Where Temple's bound loses for ¹A₁, ³A₁ and ³B₂ in HeH₅⁵⁺ (centred trigonal bipyramid, R = 2 bohr)

Two electrons move in the continuum around fixed nuclei: H(2) and H(3) are the poles of a trigonal bipyramid and He, H(4) and H(5) its equator, all at a distance R from H(1) at its centre, where R = 2. In atomic units Ĥ = h₁ + h₂ + 1/r₁₂, with h = −∇²/2 − 1/r_H(1) − 1/r_H(2) − 1/r_H(3) − 2/r_He − 1/r_H(4) − 1/r_H(5). Energies omit the nuclear repulsion, 4·1/2 + 2/2 + 4·1/2.828 + 2·2/2.828 + 1/3.464 + 2·2/3.464 + 1/4 ≈ 7.522. The point group is C2v, with H(1) at (0, 0, −0.29), H(2) at (0, 2.00, −0.29), He at (0, 0, 1.71) and H(4) at (1.73, 0, −1.29) and the others placed by symmetry. In each of the sectors ¹A₁ (totally symmetric), ³A₁ and ³B₂ (transforming like y), the levels are E₀ ≤ E₁ ≤ …, with each multiplet counted once. How is a trial function's residual spread over kinetic energy, and what does weighting it gain?

Bounds are rounded outwards (lower ones and ρ down, upper ones up), and gaps and percentages come from the printed numbers. Gaps, w and w·m are rounded up, and shares of ‖r‖² down.

Certified lower bounds on the levels of h include −3.867 (1a₁), −3.278 (2a₁), −2.699 (1b₂), −2.348 (3a₁), −2.278 (4a₁) and −1.975 (2b₂). Their sums bound the levels of Ĥ, as the repulsion is positive. Bazley's projection, 1/r₁₂ ≥ (Q r₁₂ Q)⁻¹ with Q spanned by the pairs of 25 orbitals, restores part of it:

sector | some low configurations without repulsion | Bazley's E₀ ≥ | Bazley's E₁ ≥
¹A₁ | (1a₁)² −7.734, 1a₁ 2a₁ −7.145, (2a₁)² −6.556 | −6.952 | −6.438
³A₁ | 1a₁ 2a₁ −7.145, 1a₁ 3a₁ −6.215, 1a₁ 4a₁ −6.145 | −6.706 | −5.851
³B₂ | 1a₁ 1b₂ −6.566, 2a₁ 1b₂ −5.977, 1a₁ 2b₂ −5.842 | −6.162 | −5.562

For a normalized ψ of K symmetrized correlated Gaussians, λ = ⟨Ĥ⟩ is an upper bound and r = (Ĥ − λ)ψ is the residual. If λ < ρ ≤ E₁, then (Ĥ − E₀)(Ĥ − ρ) ≥ 0, which gives Temple's E₀ ≥ λ − ‖r‖²/(ρ − λ). Even with half its kinetic energy, h is certified to stay above −7.5. So with T the electrons' kinetic energy and any s > 0, Ĥ + c ≥ (T + s)/2 for c = 15 + s/2. Dividing the product by Ĥ + c discounts the residual's short wavelengths, and gives the weighted bound E₀ ≥ λ − μ(ρ + c)/(ρ − λ) for a certified μ ≥ 2⟨r|(T + s)⁻¹|r⟩. Both norms are rounded up far enough to cover the rounding of λ.

Both norms come from m(t) = ⟨r|exp(−tT)|r⟩, in which kinetic energies above about 1/t are damped: ‖r‖² = m(0), and μ must be at least 2∫exp(−st)m(t)dt over t > 0. That integrand is convex, so trapezoids overestimate it, and any μ ≥ Σ w·m will do. The weight w is exp(−st) times the lengths of the intervals beside t, with 2/s for the unbounded one. Each sector's first table has m for several bases, and that sum for the largest, all rounded up. Its second compares some smaller bases' gaps with their error, estimated by the height δ of their λ above the best one.

¹A₁ has ρ = −6.438, s = 5 and c = 17.5:

t | m, K = 8 | m, K = 32 | m, K = 128 | w | w·m
0 | 2.38 | 0.976 | 0.188 | 2.00×10⁻⁵ | 3.76×10⁻⁶
2×10⁻⁵ | not computed | not computed | 0.0309 | 0.000100 | 3.09×10⁻⁶
0.0001 | not computed | not computed | 0.0127 | 0.000480 | 6.10×10⁻⁶
0.0005 | not computed | 0.168 | 0.00394 | 0.00190 | 7.49×10⁻⁶
0.002 | 0.602 | 0.0808 | 0.00141 | 0.00941 | 1.33×10⁻⁵
0.01 | 0.329 | 0.0250 | 0.000429 | 0.0457 | 1.97×10⁻⁵
0.05 | 0.111 | 0.00557 | 0.000104 | 0.148 | 1.54×10⁻⁵
0.2 | 0.0245 | 0.00116 | 1.74×10⁻⁵ | 0.203 | 3.54×10⁻⁶

The sum is at most 7.24×10⁻⁵. With μ = 7.24×10⁻⁵ and λ = −6.90736 the gap is 7.24×10⁻⁵·11.062/0.46936 ≤ 0.00171, against Temple's 0.188/0.46936 ≤ 0.401. So E₀ ∈ [−6.90907, −6.90736].

K | λ | δ | ‖r‖² | μ | Temple gap/δ | weighted gap/δ
1 | −6.491 | 0.416 | 5.07 | 0.441 | 230 | 221
2 | −6.739 | 0.168 | 5.00 | 0.191 | 99 | 42
4 | −6.828 | 0.0794 | 3.86 | 0.0873 | 125 | 31
8 | −6.873 | 0.0344 | 2.38 | 0.0471 | 159 | 35

³A₁ has ρ = −5.851, s = 5 and c = 17.5:

t | m, K = 16 | m, K = 64 | m, K = 256 | w | w·m
0 | 1.66 | 0.346 | 0.0698 | 5.00×10⁻⁶ | 3.49×10⁻⁷
5×10⁻⁶ | not computed | not computed | 0.00700 | 2.00×10⁻⁵ | 1.40×10⁻⁷
2×10⁻⁵ | not computed | not computed | 0.00290 | 9.50×10⁻⁵ | 2.76×10⁻⁷
0.0001 | not computed | 0.0442 | 0.000730 | 0.000480 | 3.51×10⁻⁷
0.0005 | 0.423 | 0.0196 | 0.000254 | 0.00190 | 4.83×10⁻⁷
0.002 | 0.192 | 0.00763 | 0.000102 | 0.00941 | 9.60×10⁻⁷
0.01 | 0.0730 | 0.00205 | 3.40×10⁻⁵ | 0.0457 | 1.56×10⁻⁶
0.05 | 0.0193 | 0.000507 | 8.00×10⁻⁶ | 0.148 | 1.19×10⁻⁶
0.2 | 0.00391 | 9.44×10⁻⁵ | 1.27×10⁻⁶ | 0.203 | 2.58×10⁻⁷

The sum is at most 5.57×10⁻⁶. With μ = 5.57×10⁻⁶ and λ = −6.6938043 the gap is 5.57×10⁻⁶·11.649/0.8428043 ≤ 0.0000770, against Temple's 0.0698/0.8428043 ≤ 0.0829. So E₀ ∈ [−6.6938813, −6.6938043].

K | λ | δ | ‖r‖² | μ | Temple gap/δ | weighted gap/δ
2 | −6.550 | 0.144 | 5.21 | 0.174 | 52 | 20
4 | −6.637 | 0.0568 | 3.74 | 0.0660 | 84 | 17
8 | −6.672 | 0.0218 | 2.61 | 0.0303 | 146 | 20
32 | −6.6926 | 0.00120 | 0.904 | 0.00226 | 895 | 26
64 | −6.69364 | 0.000164 | 0.346 | 0.000354 | 2504 | 30

³B₂ has ρ = −5.562, s = 5 and c = 17.5:

t | m, K = 16 | m, K = 64 | m, K = 256 | w | w·m
0 | 1.10 | 0.400 | 0.0745 | 5.00×10⁻⁶ | 3.73×10⁻⁷
5×10⁻⁶ | not computed | not computed | 0.00576 | 2.00×10⁻⁵ | 1.16×10⁻⁷
2×10⁻⁵ | not computed | not computed | 0.00248 | 9.50×10⁻⁵ | 2.36×10⁻⁷
0.0001 | not computed | 0.0447 | 0.000845 | 0.000480 | 4.06×10⁻⁷
0.0005 | 0.251 | 0.0153 | 0.000297 | 0.00190 | 5.65×10⁻⁷
0.002 | 0.146 | 0.00564 | 0.000131 | 0.00941 | 1.24×10⁻⁶
0.01 | 0.0599 | 0.00183 | 4.51×10⁻⁵ | 0.0457 | 2.07×10⁻⁶
0.05 | 0.0170 | 0.000501 | 1.12×10⁻⁵ | 0.148 | 1.66×10⁻⁶
0.2 | 0.00396 | 9.43×10⁻⁵ | 1.89×10⁻⁶ | 0.203 | 3.84×10⁻⁷

The sum is at most 7.05×10⁻⁶. With μ = 7.05×10⁻⁶ and λ = −6.150854 the gap is 7.05×10⁻⁶·11.938/0.588854 ≤ 0.000143, against Temple's 0.0745/0.588854 ≤ 0.127. So E₀ ∈ [−6.150997, −6.150854].

K | λ | δ | ‖r‖² | μ | Temple gap/δ | weighted gap/δ
1 | −5.753 | 0.398 | 4.61 | 0.403 | 61 | 63
2 | −6.008 | 0.143 | 4.69 | 0.170 | 74 | 32
4 | −6.100 | 0.0509 | 3.54 | 0.0644 | 129 | 28
8 | −6.132 | 0.0189 | 2.24 | 0.0271 | 208 | 30
32 | −6.1498 | 0.00105 | 0.680 | 0.00181 | 1102 | 35

At most 2.72 m(t) of ‖r‖² can lie at kinetic energies T < 1/t, so the rest lies higher. That share is shown for the largest basis, using a lower bound on its ‖r‖². The table also gives the factors by which the error and the two norms fall as K grows, and the enclosure's width relative to the ionization energy (the ion's ground energy, from a separate trial function, less this level's upper bound: −3.865 + 6.907 = 3.042 for ¹A₁, −3.865 + 6.693 = 2.828 for ³A₁, −3.865 + 6.150 = 2.285 for ³B₂).

sector | share of ‖r‖² | K | δ falls by | μ by | ‖r‖² by | width | seconds for the largest basis
¹A₁ | 1 − 2.72·0.0127/0.187 ≥ 81% at T > 10000 | 2 → 8 | 4.9 | 4.1 | 2.1 | 0.056% | 39
³A₁ | 1 − 2.72·0.00700/0.0697 ≥ 72% at T > 200000 | 8 → 64 | 133 | 86 | 7.5 | 0.0027% | 130
³B₂ | 1 − 2.72·0.00576/0.0744 ≥ 78% at T > 200000 | 4 → 32 | 48 | 36 | 5.2 | 0.0063% | 160